A spin-4 Bose gas with collision energies 2, 4, 0, 1, 2: bounds for all particle numbers

N bosons of spin f = 4 share one spatial mode, so each has 9 states. With n_F the number of pairs of total spin F = 0, 2, 4, 6, 8,
H = 2 n₀ + 4 n₂ + n₆ + 2 n₈.
Bound the ground-state energy E_N for every N, and the energy per pair e = lim 2E_N/N².

Bounds are rounded outwards (lower ones down, upper ones up), and the certificate's constant and x_F terms down. Gaps and percentages come from the printed numbers, and pair fractions are rounded to sum to 1.

The energy per pair is linear in the fractions x_F of pairs with each F, and any condensate bounds it from above. In one Zeeman state the x_F are squared Clebsch–Gordan coefficients, and the energies are about 2 for |4⟩, 1.533 for |3⟩, 1.116 for |2⟩, 1.861 for |1⟩ and 1.763 for |0⟩. The lowest has x = (0, 0, 45/143, 14/55, 28/65). Among all superpositions of two Zeeman states, the following have the two lowest interior minima. The state √p |4⟩ + √(1 − p) |−2⟩ has 2 p² + (798/715) (1 − p)² + (212/143) p(1 − p), which is 10753/10439 ≤ 1.031 at p = 67/292. The state √p |3⟩ + √(1 − p) |−3⟩ has (23/15) p² + (23/15) (1 − p)² + (3851/2145) p(1 − p), which is 10429/8580 ≤ 1.216 at p = 1/2. Varying all 9 amplitudes gives e ≤ 1.014, with x ≈ (0, 0.0462, 0.4262, 0.2263, 0.3013).

For k = 1, …, 8, the rank-k multipole's square, N + 2 Σ R_k(F) n_F with the 6j symbol R_k(F) = 9{4 4 F; 4 4 k}, isn't negative. So G_k = Σ R_k(F) x_F ≥ −1/(N − 1), which tends to 0. Minimizing over the x_F under such conditions bounds e from below. Start from e ≥ 0 at x₄ = 1, and each time impose the violated one that gains most. Bounds come from the unrounded minima.
1. G₁ = (−20 x₀ − 17 x₂ − 10 x₄ + x₆ + 16 x₈)/20 is −0.5 there. Imposing G₁ ≥ 0 gives e ≥ 0.769, at x₄ = 8/13 and x₈ = 5/13. In its place, G₅ (which was −0.29) would give 0.407, G₄ (which was −0.23) would give 0.378 and G₂ (which was −0.15) would give 0.259.
2. G₅ = (−572 x₀ + 247 x₂ − 166 x₄ + 241 x₆ + 16 x₈)/572 is −0.168 there. Imposing G₅ ≥ 0 gives e ≥ 0.813, at x₄ = 64/143, x₆ = 16/55 and x₈ = 17/65. In its place, G₄ (which was −0.11) would give 0.805.
3. G₂ = (1540 x₀ + 883 x₂ − 230 x₄ − 791 x₆ + 784 x₈)/1540 is −0.0831 there. Imposing G₂ ≥ 0 gives e ≥ 0.971, at x₄ ≈ 0.391, x₆ ≈ 0.246 and x₈ ≈ 0.363.
All 8 now hold. As Σ x_F = 1,
2 x₀ + 4 x₂ + x₆ + 2 x₈ ≥ 0.9709 + 2.373 G₅ + 1.891 G₂ + 1.5111 x₀ + 0.9201 x₂,
so for every N, 0.9709 N(N − 1) − 4.264 N ≤ 2E_N ≤ 1.014 N(N − 1). This certificate is rounded. The unrounded one, which isn't printed, proves the stronger 0.971.

Unrounded, the best condensate has G₁ ≈ 0, G₂ ≈ 0, G₃ ≈ 0.23, G₄ ≈ 0.0047, G₅ ≈ 0, G₆ ≈ 0.18, G₇ ≈ 0.19, G₈ ≈ 0.067. With its energy rounded up to 1.014, the excess of 0.0431 over 0.9709 comes from the certificate's terms (multiplier times value in the unrounded state), led by 0.9201·0.0462 for x₂ (99%). The other 1% is rounding.

Any q of the bosons have at least the q-particle ground energy, so that energy per pair also bounds e. It can be taken for the plain H, or after subtracting the best multiples of the G_k.
q | levels | e ≥, plain | e ≥, with G_k | gap | time
2 | 5 | 0.000 | 0.971 | 8.3% | <1 ms
3 | 13 | 0.000 | 0.971 | 8.3% | 50 ms
4 | 33 | 0.503 | 0.971 | 8.3% | 0.1 s
6 | 151 | 0.624 | 0.971 | 8.3% | 0.2 s
8 | 526 | 0.776 | 0.971 | 8.3% | 1 s
Gaps are shares of 23/15 − 1.014, the gain over the mean pair energy. So 0.971 ≤ e ≤ 1.014, with the lower bound from the unrounded certificate. With the energy capped at that upper bound, the linear program proves that the optimal condensate has x₀ ≤ 0.029 and a spin per boson, √(20 G₁), of at most 1.65.

At finite N, the bounds on E_N are:
N | ≥ (same certificate) | ≥ (linear program at this N) | ≤ (diagonalization) | ≤ (condensate)
6 | 1.7 | 6.9 | 9.4 | 15.3
8 | 10.1 | 15.8 | 21.8 | 28.4
9 | 15.7 | 21.4 | 28.1 | 36.6
12 | 38.4 | 43.2 | 56.2 | 67.0
16 | 82.3 | 83.7 | 108.8 | 121.7